The 6dσ level of FH⁹⁺ at R = 2 bohr

An electron in ℝ³ has H = −½Δ − 9/r_A − 1/r_B in atomic units, with A and B fixed 2 apart. In ξ = (r_A+r_B)/2 and η = (r_B−r_A)/2, 6dσ has axial angular momentum m = 0, 3 nodes in ξ and 2 nodes in η. We enclose the 6dσ eigenvalue E.

Bounds are rounded outwards (lower ones down, upper ones up). Gaps and percentages come from the printed numbers, unless stated otherwise.

At R = 0 the level is the 6d state of charge 10, at −25/18. 4sσ, 5pσ and 6dσ never cross, so at large R they end at −81/32 (n = 4 on A), −81/50 (n = 5 on A) and −9/8 (n = 6 on A), 6dσ with parabolic numbers n₁ = 3, n₂ = 2.

With E = −(1/2)p², 2r_Ar_B(H−E) splits into
X = −∂(ξ²−1)∂ + p²(ξ²−1) − 20ξ on ξ > 1 and Y = −∂(1−η²)∂ + p²(1−η²) − 16η on |η| < 1.
Let α be X's fourth eigenvalue, and β Y's third. Both grow with p, and they cancel at the p of 6dσ. So any p and λ with α ≥ λ ≥ −β prove E ≥ −(1/2)p², and the reverse inequalities prove the reverse.

For a lower bound take p = 1.66 and λ = −10, and put ν = 20/2p = 500/83 and x = 3.32(ξ−1). Expand in Laguerre functions, f = e^(−x/2) Σ cₖLₖ(x). X is the diagonal 6.64(k+1/2) − ν(ν−1) − 20, plus D†D with D = x d/dx + x/2 − 417/83. D†D is a sum of squares that link neighbouring k. Dropping the squares that reach k ≥ 6 can only lower X + 10. It leaves a diagonal tail ≥ 2.89 and this form, exact in the proof and rounded here:
−36.95c₀² − 30.31c₁² − 23.67c₂² − 17.03c₃² − 10.39c₄² − 3.746c₅² + (5.024c₀ + c₁)² + (4.024c₁ + 2c₂)² + (3.024c₂ + 3c₃)² + (2.024c₃ + 4c₄)² + (1.024c₄ + 5c₅)².
Gaussian elimination, here and below on the exact form, gives the pivots −11.7 (c₀), −11.0 (c₁), −4.61 (c₂), 13.9 (c₃), 1.96 (c₄), 7.86 (c₅). Each negative one counts an eigenvalue under λ, and with 3 negative pivots, α ≥ −10.

On series Σ (2l+1)uₗPₗ(η) of Legendre polynomials, Y − 10 has the form Σ [(2l+1)(l²+l−26)uₗ² + 16(l+1)(uₗ−uₗ₊₁)² + 2.7556(l+1)(l+2)(uₗ−uₗ₊₂)²/(2l+3)]. Dropping the squares that reach l ≥ 8 leaves a tail ≥ 46 and this symmetric 8×8 band matrix:
l | diagonal | to l+1 | to l+2 | pivot
0 | −8.163 | −16 | −1.837 | −8.16
1 | −20.69 | −32 | −3.307 | 10.7
2 | −13.44 | −48 | −4.724 | −88.6
3 | 23.43 | −64 | −6.124 | 58.8
4 | 102.2 | −80 | −7.515 | 39.3
5 | 235.0 | −96 | −8.903 | 44.6
6 | 423.5 | −112 | – | 138
7 | 570.9 | – | – | 438
With 2 negative pivots, β ≥ 10 and E ≥ −(1/2)(1.66)² ≥ −1.378.

For an upper bound keep every square, but set the coefficients with k ≥ 6 or l ≥ 8 to zero, which can only raise α and β. At p = 1.65, λ = −10.1 and ν = 200/33, X + 10.1 gives
−37.27c₀² − 30.67c₁² − 24.07c₂² − 17.47c₃² − 10.87c₄² − 4.270c₅² + (5.061c₀ + c₁)² + (4.061c₁ + 2c₂)² + (3.061c₂ + 3c₃)² + (2.061c₃ + 4c₄)² + (1.061c₄ + 5c₅)² + (0.06061c₅)²,
with pivots −11.7 (c₀), −11.0 (c₁), −4.70 (c₂), 13.7 (c₃), 1.30 (c₄), −0.878 (c₅), so α < −10.1. Y − 10.1 gives Σ [(2l+1)(l²+l−26.1)uₗ² + 16(l+1)(uₗ−uₗ₊₁)² + 2.7225(l+1)(l+2)(uₗ−uₗ₊₂)²/(2l+3)]:
l | diagonal | to l+1 | to l+2 | pivot
0 | −8.285 | −16 | −1.815 | −8.29
1 | −21.03 | −32 | −3.267 | 9.87
2 | −14.02 | −48 | −4.667 | −95.9
3 | 22.62 | −64 | −6.05 | 55.9
4 | 101.2 | −80 | −7.425 | 34.4
5 | 233.7 | −96 | −8.796 | 15.2
6 | 432.3 | −112 | – | −433
7 | 708.8 | – | – | 777
With 3 negative pivots, β < 10.1 and E < −1.361.

Keeping N Laguerre and L Legendre terms, and tuning p, gives these bounds on E. The spreads are the distances between the two bounds on α, and on β, at the true p.
N | L | α spread | β spread | lower | upper | gap/(−E) | time
0 | 0 | – | – | −3.92 | none | – | 5 ms
5 | 4 | 5 | 9 | −1.72 | −1.19 | 39% | 8 ms
6 | 6 | 5×10⁻⁵ | 0.8 | −1.400 | −1.359 | 3.0% | 7 ms
6 | 8 | 5×10⁻⁵ | 0.006 | −1.36547 | −1.36519 | 0.021% | 7 ms
6 | 10 | 5×10⁻⁵ | 7×10⁻⁶ | −1.3652127 | −1.3652100 | 0.00020% | 7 ms
8 | 12 | 5×10⁻⁸ | 2×10⁻⁹ | −1.3652122152 | −1.3652122125 | 2.0×10⁻⁷% | 9 ms
The first row, with no squares, solves 14p + 10/p − 100/p² = 30. With long cuts but one whole group of squares omitted, the bound is −2.58 without 16(1−η) (89% too low), −2.06 without D†D (51% too low) and −1.47 without p²(1−η²) (7.7% too low).

Uncertified, the eigenfunctions of X and Y for 6dσ have ⟨ξ⟩ = 2.634, ⟨ξ²⟩ = 10.52, ⟨η⟩ = 0.049 and ⟨η²⟩ = 0.300. So ⟨1/r_A⟩ = (2.634 + 0.049)/(10.52 − 0.300) = 0.263, ⟨1/r_B⟩ = (2.634 − 0.049)/(10.52 − 0.300) = 0.253. Their unrounded values give ⟨−½Δ⟩ = 1.25 and, by the virial theorem, dE/dR = 0.056.

Changing the number of ξ nodes from 3, cuts that reach a gap of 0.01% before rounding give:
level | ξ, η nodes | p | N | L | E
3dσ | 0, 2 | 3.3 | 3 | 10 | [−5.4662, −5.4659]
4dσ | 1, 2 | 2.5 | 4 | 9 | [−3.0585, −3.0582]
5dσ | 2, 2 | 2.0 | 5 | 9 | [−1.9614, −1.9613]
6dσ | 3, 2 | 1.7 | 6 | 9 | [−1.3653, −1.3652]
7dσ | 4, 2 | 1.4 | 9 | 9 | [−1.0051, −1.0050]
Written as −100/(2(n−δ)²), their midpoints have the quantum defects δ ≈ −0.024, −0.043, −0.049, −0.052 and −0.053.